Sharing out the kinetic energy in He₂H₂⁵⁺ as a piece of the diamond lattice

Nuclei 1–4, of charges 2, 1, 1, 2, are fixed at (0,0,1), (1,1,0), (2,2,1) and (3,3,0), in units of 0.6/√3. An electron in ℝ³, at distances r₁, …, r₄ from them, has H = −½Δ − 2/r₁ − 1/r₂ − 1/r₃ − 2/r₄ in atomic units. How well do fragments of fewer than 4 nuclei bound its ground energy E from below?

Bounds are rounded outwards (lower ones down, upper ones up). Gaps, and the percentages of them closed, come from the printed bounds.

The point group C₂h makes the sites within {1,4} and {2,3} equivalent. The distances are
site | to 1 | to 2 | to 3 | to 4
1 | 0 | 0.6 | 0.980 | 1.51
2 | 0.6 | 0 | 0.6 | 0.980

If H is an average of Hamiltonians with charges on fewer sites, E is at least the average of their ground energies, since H's ground state is a trial state for each of these fragments. If each fragment's weight is shared among its images under C₂h, it's enough to match the total charges 4 on {1,4} and 2 on {2,3}. Single atoms do best with charge 6 each and the weights 2/3 and 1/3, which gives E ≥ −18. For more sites, a search with linear programs picks weights, and charges in steps of 0.5. Pairs are certified in spheroidal coordinates, larger fragments by Birman–Schwinger.

With nearest-neighbour pairs:
−½Δ − 4/r₁ − 2/r₂ (sites 0.6 apart) ≥ −11.490, weight 1
Its images average to H, so E ≥ −11.490.

With all pairs:
−½Δ − 3/r₁ − 3/r₃ (sites 0.980 apart) ≥ −8.279, weight 2/3
−½Δ − 3/r₁ − 3/r₄ (sites 1.51 apart) ≥ −6.787, weight 1/3
The charges add up: (2/3)(3) + (1/3)(6) = 4 on {1,4}; (2/3)(3) = 2 on {2,3}. So E ≥ −(2/3)(8.279) − (1/3)(6.787) ≥ −7.782.

With triples:
−½Δ − 1.5/r₁ − 2/r₂ − 2.5/r₄ (sites 0.6, 1.51, 0.980 apart) ≥ −7.017, weight 1
Its images average to H, so E ≥ −7.017.

All 4 nuclei together, with 14 Sturmian shells each, give −6.7644 ≤ E ≤ −6.7586 in 1.5 s. Gaps are measured from −6.7586.
fragments | site sets tried | lower | gap/(−E) | previous gap closed | added time
atoms | 2 | −18 | 166% | – | –
nearest-neighbour pairs | 2 | −11.490 | 70% | 58% | 0.2 s
all pairs | 4 | −7.782 | 15% | 78% | 0.1 s
triples | 2 | −7.017 | 3.8% | 75% | 3.8 s

By weight, the chosen pairs are 1.16 apart, against 0.878 over all 6 pairs. Searching again without one pair and its equivalents takes −7.782 to −10.094 for {1,4} and −7.956 for {1,3}. The pair bound lets each fragment choose its own state, with these uncertified moments:
state | ⟨−½Δ⟩ | ⟨1/r⟩ at 1,4 | ⟨1/r⟩ at 2,3
{1,3}, charges 3, 3 | 4.31 | 2.10 | 2.10
{1,4}, charges 3, 3 | 3.93 | 1.79 | –
all 4 | 2.6 | 1.45 | 1.79
On average they pay 4.18 of kinetic energy for 12.0 of attraction, where the real state pays 2.6 for 9.4.

The nuclei repel by at least 15.06, so the −11.490 from nearest-neighbour pairs, unlike the atoms' bound, puts this geometry above −2, the energy of He⁺ and 3 distant bare nuclei.